Sums of squares for the chain of ℤ₂ matter and link spins

Each cell n ∈ ℤ has two spins ½, with Pauli matrices (Xₙ, Yₙ, Zₙ) and (X′ₙ, Y′ₙ, Z′ₙ), and

H = Σₙ [−XₙZ′ₙXₙ₊₁ − 0.5 (Zₙ + X′ₙ + Z′ₙ)].

Bound the ground-state energy per cell, e, by writing H as a constant plus squares.

Bounds are rounded outwards (lower ones down, upper ones up), but values after ≈ are rounded to the nearest. Gaps come from the printed numbers.

Term by term, e ≥ −2.5. Anticommuting terms do better: (−X₁Z′₁X₂ − 0.5Z₁)² = 1.25 and (−0.5X′₁ − 0.5Z′₁)² = 0.5, so e ≥ −√1.25 − √0.5 ≥ −1.826.

A square A†A has a nonnegative mean, and a Pauli string's lies in [−1, 1]. Write ≃ for equality once summed over translates.
A = 3 − 3Z₂ + 2iX₁Y₂ − 2X₂Z′₂X₃ has A†A = 26 − 18Z₂ − 12X₁X₂ − 12X₂Z′₂X₃ + 8X₁Z₂Z′₂X₃ ≃ 26 − 18Z₁ − 12X₁X₂ − 12X₁Z′₁X₂ + 8X₁Z₂Z′₂X₃.
B = 6 − 3Z₃ − 2iX₁Y₂ − 6X₂Z′₂X₃ has B†B = 85 − 36Z₃ − 72X₂Z′₂X₃ − 24X₁Z₂Z′₂X₃ ≃ 85 − 36Z₁ − 72X₁Z′₁X₂ − 24X₁Z₂Z′₂X₃.
C = 6 − 3X′₂ − 3Z′₂ − iX₁Y₂ − 3X₂Z′₂X₃ has C†C = 64 − 36X′₂ − 36Z′₂ + 18X₂X₃ − 36X₂Z′₂X₃ − 6X₁Z₂Z′₂X₃ ≃ 64 − 36X′₁ − 36Z′₁ + 18X₁X₂ − 36X₁Z′₁X₂ − 6X₁Z₂Z′₂X₃.
The summand of H is then ≃ (1/48) A†A + (1/288) B†B + (1/72) C†C − 497/288, so e ≥ −497/288 ≈ −1.7257.

Matrix-product states of bond dimension χ give e ≤ −1.6548 (χ = 2 to 32). From its unrounded means, the best has ⟨A†A⟩ = 1.11, ⟨B†B⟩ = 7.07 and ⟨C†C⟩ = 1.67. With their weights these contribute 0.0231 + 0.0245 + 0.0232 = 0.0708, which up to rounding is its excess over −497/288. The best product state found has −1.64718, which puts the correlation energy at about 0.00762. Gaps to −1.6548 below are fractions of that.

A semidefinite program finds the best squares built from all strings, of limited length, in a window of sites (ordered 1, 1′, 2, …), with leftover terms of H bounded by their size:

most factors | most sites spanned | window | strings | e ≥ | gap | time
1 | 1 | 4 | 13 | −2.208 | 73× | 0.01 s
1 | 1 | 12 | 37 | −2.208 | 73× | 0.02 s
2 | 2 | 4 | 40 | −1.714 | 777% | 0.02 s
2 | 2 | 10 | 112 | −1.675 | 265% | 0.1 s
2 | 3 | 6 | 100 | −1.673 | 239% | 0.1 s
3 | 3 | 4 | 112 | −1.714 | 777% | 0.06 s
3 | 3 | 6 | 208 | −1.673 | 239% | 0.6 s
2 | 3 | 10 | 184 | −1.6596 | 63% | 0.9 s
3 | 4 | 6 | 397 | −1.673 | 239% | 2 s

So −1.6596 ≤ e ≤ −1.6548. The lower bound comes from the row (2, 3, 10), by a separate certificate that is not printed.

uncertified mean | best row's optimum | trial state
XₙZ′ₙXₙ₊₁ | 0.844 | 0.859
Zₙ | 0.342 | 0.307
X′ₙ | 0.371 | 0.360
Z′ₙ | 0.917 | 0.926
XₙXₙ₊₁ | 0.875 | 0.897
XₙZₙ₊₁Z′ₙ₊₁Xₙ₊₂ | 0.211 | 0.211